Local energies for the quantum dimer model on a graph of twelve sites and 15 bonds

The bonds ⟨ij⟩ are 1–2, 1–3, 2–4, 3–4, 3–5, 4–6, 5–6, 5–7, 6–8, 6–9, 7–9, 8–10, 9–10, 10–11, 11–12. The states are the coverings of all sites by disjoint bonds. Each way of re-pairing two dimers has amplitude −t, and adds v to the energy of the covering that allows it. Enclose the lowest eigenvalue E₀ for
  (a) t = 3; v = −2
  (b) t = 1; v = −2
  (c) t = 3; v = 5

Bounds are rounded outwards (lower ones down, upper ones up). Percentages come from the rounded numbers as printed.

(a) No off-diagonal element is positive, so by Perron–Frobenius some ground state is nonnegative and has every symmetry. The amplitudes are ψ₁ on [1–2 3–4 5–6 7–9 8–10 11–12], ψ₂ on [1–2 3–4 5–7 6–8 9–10 11–12], ψ₃ on [1–2 3–4 5–7 6–9 8–10 11–12], ψ₄ on [1–2 3–5 4–6 7–9 8–10 11–12], ψ₅ on [1–3 2–4 5–6 7–9 8–10 11–12], ψ₆ on [1–3 2–4 5–7 6–8 9–10 11–12], ψ₇ on [1–3 2–4 5–7 6–9 8–10 11–12]. On the amplitudes, H acts as
  (Hψ)₁ = −6ψ₁ − 3ψ₃ − 3ψ₄ − 3ψ₅
  (Hψ)₂ = −4ψ₂ − 3ψ₃ − 3ψ₆
  (Hψ)₃ = −3ψ₁ − 3ψ₂ − 6ψ₃ − 3ψ₇
  (Hψ)₄ = −3ψ₁ − 2ψ₄
  (Hψ)₅ = −3ψ₁ − 4ψ₅ − 3ψ₇
  (Hψ)₆ = −3ψ₂ − 4ψ₆ − 3ψ₇
  (Hψ)₇ = −3ψ₃ − 3ψ₅ − 3ψ₆ − 6ψ₇
The row sums are −15, −10, −15, −5, −10, −10, −15, so E₀ ≥ −15 (Gershgorin).

For any positive ψ, the lowest level is a weighted average of the entry-by-entry ratios Hψ/ψ, as the overlap of ψ with that nonnegative ground state shows. So the least ratio is a lower bound (Barta), while ⟨H⟩ is an upper bound. ψ = (5, 3, 6, 2, 4, 3, 6) gives Hψ = (−66, −39, −78, −19, −49, −39, −75), with ratios −13.2, −13, −13, −9.5, −12.25, −13, −12.5. The least gives E₀ ≥ −66/5 = −13.2, and ⟨H⟩ = (−330 − 117 − 468 − 38 − 196 − 117 − 450)/(25 + 9 + 36 + 4 + 16 + 9 + 36) = −572/45 ≤ −12.7111.

ψ = (14, 9, 17, 4, 11, 9, 16) gives Hψ = (−180, −114, −219, −50, −134, −111, −207), with ratios of about −12.86, −12.67, −12.88, −12.5, −12.18, −12.33, −12.94. The least gives E₀ ≥ −207/16 = −12.9375, and ⟨H⟩ = (−2520 − 1026 − 3723 − 200 − 1474 − 999 − 3312)/(196 + 81 + 289 + 16 + 121 + 81 + 256) = −6627/520 ≤ −12.7442.

ψ = (50, 32, 62, 14, 37, 31, 58) gives Hψ = (−639, −407, −792, −178, −472, −394, −738), with ratios of about −12.78, −12.72, −12.77, −12.71, −12.76, −12.71, −12.72. The least gives E₀ ≥ −12.78, and ⟨H⟩ = (−31950 − 13024 − 49104 − 2492 − 17464 − 12214 − 42804)/(2500 + 1024 + 3844 + 196 + 1369 + 961 + 3364) ≤ −12.7509.

Hence −12.78 ≤ E₀ ≤ −12.7509, a gap of 0.43% of the trial energy's depth below the best unsymmetrized configuration (at −6). Numerically (uncertified) E₀ ≈ −12.7511, so the lower bound has over 99% of the slack.

(b) Now
  (Hψ)₁ = −6ψ₁ − ψ₃ − ψ₄ − ψ₅
  (Hψ)₂ = −4ψ₂ − ψ₃ − ψ₆
  (Hψ)₃ = −ψ₁ − ψ₂ − 6ψ₃ − ψ₇
  (Hψ)₄ = −ψ₁ − 2ψ₄
  (Hψ)₅ = −ψ₁ − 4ψ₅ − ψ₇
  (Hψ)₆ = −ψ₂ − 4ψ₆ − ψ₇
  (Hψ)₇ = −ψ₃ − ψ₅ − ψ₆ − 6ψ₇
The row sums are −9, −6, −9, −3, −6, −6, −9, so E₀ ≥ −9.

ψ = (5, 2, 6, 1, 3, 2, 6) gives Hψ = (−40, −16, −49, −7, −23, −16, −47), with ratios of about −8, −8, −8.17, −7, −7.67, −8, −7.83. The least gives E₀ ≥ −49/6 ≥ −8.1667, and ⟨H⟩ = (−200 − 32 − 294 − 7 − 69 − 32 − 282)/(25 + 4 + 36 + 1 + 9 + 4 + 36) = −916/115 ≤ −7.9652.

ψ = (16, 7, 20, 3, 9, 7, 18) gives Hψ = (−128, −55, −161, −22, −70, −53, −144), with ratios of about −8, −7.86, −8.05, −7.33, −7.78, −7.57, −8. The least gives E₀ ≥ −8.05, and ⟨H⟩ = (−2048 − 385 − 3220 − 66 − 630 − 371 − 2592)/(256 + 49 + 400 + 9 + 81 + 49 + 324) = −582/73 ≤ −7.9726.

ψ = (64, 27, 82, 11, 34, 25, 71) gives Hψ = (−511, −215, −654, −86, −271, −198, −567), with ratios of about −7.98, −7.96, −7.98, −7.82, −7.97, −7.92, −7.99. The least gives E₀ ≥ −567/71 ≥ −7.9860, and ⟨H⟩ = (−32704 − 5805 − 53628 − 946 − 9214 − 4950 − 40257)/(4096 + 729 + 6724 + 121 + 1156 + 625 + 5041) ≤ −7.9766.

Hence −7.9860 ≤ E₀ ≤ −7.9766, a gap of 0.48% of the trial energy's depth below the best unsymmetrized configuration (at −6). Numerically E₀ ≈ −7.97670, so the lower bound has 99% of the slack.

(c) Now
  (Hψ)₁ = 15ψ₁ − 3ψ₃ − 3ψ₄ − 3ψ₅
  (Hψ)₂ = 10ψ₂ − 3ψ₃ − 3ψ₆
  (Hψ)₃ = −3ψ₁ − 3ψ₂ + 15ψ₃ − 3ψ₇
  (Hψ)₄ = −3ψ₁ + 5ψ₄
  (Hψ)₅ = −3ψ₁ + 10ψ₅ − 3ψ₇
  (Hψ)₆ = −3ψ₂ + 10ψ₆ − 3ψ₇
  (Hψ)₇ = −3ψ₃ − 3ψ₅ − 3ψ₆ + 15ψ₇
The row sums are 6, 4, 6, 2, 4, 4, 6, so E₀ ≥ 2.

ψ = (3, 2, 2, 6, 3, 2, 2) gives Hψ = (12, 8, 9, 21, 15, 8, 9), with ratios 4, 4, 4.5, 3.5, 5, 4, 4.5. The least gives E₀ ≥ 7/2 = 3.5, and ⟨H⟩ = (36 + 16 + 18 + 126 + 45 + 16 + 18)/(9 + 4 + 4 + 36 + 9 + 4 + 4) = 55/14 ≤ 3.9286.

ψ = (7, 4, 4, 16, 6, 4, 4) gives Hψ = (27, 16, 15, 59, 27, 16, 18), with ratios of about 3.86, 4, 3.75, 3.69, 4.5, 4, 4.5. The least gives E₀ ≥ 59/16 = 3.6875, and ⟨H⟩ = (189 + 64 + 60 + 944 + 162 + 64 + 72)/(49 + 16 + 16 + 256 + 36 + 16 + 16) = 311/81 ≤ 3.8396.

ψ = (36, 18, 19, 89, 26, 17, 17) gives Hψ = (138, 72, 72, 337, 101, 65, 69), with ratios of about 3.83, 4, 3.79, 3.79, 3.88, 3.82, 4.06. The least gives E₀ ≥ 337/89 ≥ 3.7865, and ⟨H⟩ = (4968 + 1296 + 1368 + 29993 + 2626 + 1105 + 1173)/(1296 + 324 + 361 + 7921 + 676 + 289 + 289) ≤ 3.8123.

Hence 3.7865 ≤ E₀ ≤ 3.8123, a gap of 2.2% of the trial energy's depth below the best unsymmetrized configuration (at 5). Numerically E₀ ≈ 3.8108, so the lower bound has 94% of the slack.